A spin-6 Bose gas with collision energies 1, 3, 5, 4, 0, 7, 5: bounds for all particle numbers

N bosons of spin f = 6 share one spatial mode, so each has 13 states. With n_F the number of pairs of total spin F = 0, 2, 4, 6, 8, 10, 12,
H = n₀ + 3 n₂ + 5 n₄ + 4 n₆ + 7 n₁₀ + 5 n₁₂.
Bound the ground-state energy E_N for every N, and the energy per pair e = lim 2E_N/N².

Bounds are rounded outwards (lower ones down, upper ones up), and the certificate's constant and x_F terms down. Gaps and percentages come from the printed numbers, and pair fractions are rounded to sum to 1.

The energy per pair is linear in the fractions x_F of pairs with each F, and any condensate bounds it from above. In one Zeeman state the x_F are squared Clebsch–Gordan coefficients, and the energies are about 5 for |6⟩, 5.957 for |5⟩, 3.812 for |4⟩, 4.237 for |3⟩, 4.485 for |2⟩, 4.260 for |1⟩ and 4.069 for |0⟩. The lowest has x = (0, 0, 0, 0, 45/133, 110/437, 66/161). Among all superpositions of two Zeeman states, the following have the two lowest interior minima. The state √p |4⟩ + √(1 − p) |−4⟩ has at most 3.8118 p² + 3.8118 (1 − p)² + 5.1412 p(1 − p), which is at most 3.192 at p = 1/2. The state √p |6⟩ + √(1 − p) |−1⟩ has at most 5 p² + 4.2605 (1 − p)² + 4.4461 p(1 − p), which is at most 3.399 at p = 0.423. Varying all 13 amplitudes gives e ≤ 3.173, with x ≈ (0.077, 0, 0.136, 0.002, 0.383, 0.198, 0.204).

For k = 1, …, 12, the rank-k multipole's square, N + 2 Σ R_k(F) n_F with the 6j symbol R_k(F) = 13{6 6 F; 6 6 k}, isn't negative. So G_k = Σ R_k(F) x_F ≥ −1/(N − 1), which tends to 0. Minimizing over the x_F under such conditions bounds e from below. Start from e ≥ 0 at x₈ = 1, and each time impose the violated one that gains most. Only the closest runners-up are named, and bounds come from the unrounded minima.
1. G₅ = (−5236 x₀ − 578 x₂ + 2320 x₄ − 903 x₆ − 930 x₈ + 1749 x₁₀ + 484 x₁₂)/5236 is −0.178 there. Imposing G₅ ≥ 0 gives e ≥ 1.430, at x₄ = 93/325 and x₈ = 232/325. In its place, G₁ (which was −0.14) would give 0.714, G₂ (which was −0.48) would give 0.324 and G₆ (which was −0.33) would give 0.248.
2. G₆ = (14212 x₀ − 1938 x₂ − 3800 x₄ + 5253 x₆ − 4710 x₈ + 5797 x₁₀ + 484 x₁₂)/14212 is −0.313 there. Imposing G₆ ≥ 0 gives e ≥ 2.793, at x₀ ≈ 0.030, x₈ ≈ 0.575 and x₁₀ ≈ 0.395. In its place, G₁ (which was −0.32) would give 2.142 and G₂ (which was −0.24) would give 1.928.
3. G₂ = (770 x₀ + 609 x₂ + 280 x₄ − 105 x₆ − 370 x₈ − 275 x₁₀ + 484 x₁₂)/770 is −0.39 there. Imposing G₂ ≥ 0 gives e ≥ 2.966, at x₀ ≈ 0.132, x₄ ≈ 0.311, x₈ ≈ 0.374 and x₁₀ ≈ 0.183. In its place, G₃ (which was −0.091) would give 2.851.
4. G₁ = (−42 x₀ − 39 x₂ − 32 x₄ − 21 x₆ − 6 x₈ + 13 x₁₀ + 36 x₁₂)/42 is −0.366 there. Imposing G₁ ≥ 0 gives e ≥ 3.161, at x₀ ≈ 0.077, x₄ ≈ 0.137, x₈ ≈ 0.385, x₁₀ ≈ 0.197 and x₁₂ ≈ 0.204. In its place, G₉ (which was −0.12) would give 3.077.
All 12 now hold. As Σ x_F = 1,
x₀ + 3 x₂ + 5 x₄ + 4 x₆ + 7 x₁₀ + 5 x₁₂ ≥ 3.1612 + 6.839 G₅ + 4.248 G₆ + 0.9626 G₂ + 0.5328 G₁ + 0.9064 x₂ + 0.8457 x₆,
so for every N, 3.1612 N(N − 1) − 12.5824 N ≤ 2E_N ≤ 3.173 N(N − 1). This certificate is rounded.

Unrounded, the best condensate has, for k ≤ 8, G₁ ≈ 0, G₂ ≈ 0, G₃ ≈ 0, G₄ ≈ 0.20, G₅ ≈ 0, G₆ ≈ 0.0023, G₇ ≈ 0, G₈ ≈ 0.29. With its energy rounded up to 3.173, the excess of 0.0118 over 3.1612 comes from the certificate's terms (multiplier times value in the unrounded state), led by 4.248·0.00225 for G₆ (81%) and 0.8457·0.00225 for x₆ (16%). The other 3% is rounding.

Any q of the bosons have at least the q-particle ground energy, so that energy per pair also bounds e. It can be taken for the plain H, or after subtracting the best multiples of the G_k.
q | levels | e ≥, plain | e ≥, with G_k | gap | time
2 | 7 | 0.000 | 3.161 | 1.1% | 2 ms
3 | 25 | 1.209 | 3.161 | 1.1% | 0.2 s
4 | 86 | 1.209 | 3.161 | 1.1% | 0.7 s
6 | 676 | 2.183 | 3.162 | 1.0% | 4 s
Gaps are shares of 55/13 − 3.173, the gain over the mean pair energy. So 3.162 ≤ e ≤ 3.173, with the lower bound from the row q = 6, whose own certificate isn't printed. With the energy capped at that upper bound, the linear program proves that the optimal condensate has 0.072 ≤ x₀ and a spin per boson, √(42 G₁), of at most 0.85.

At finite N, the bounds on E_N are:
N | ≥ (same certificate) | ≥ (linear program at this N) | ≤ (diagonalization) | ≤ (condensate)
4 | −6.2 | 0.5 | 7.3 | 19.1
5 | 0.1 | 3.4 | 20.2 | 31.8
6 | 9.6 | 10.6 | 32.8 | 47.6
8 | 38.1 | 38.1 | 67.0 | 88.9
9 | 57.1 | 57.1 | 92.3 | 114.3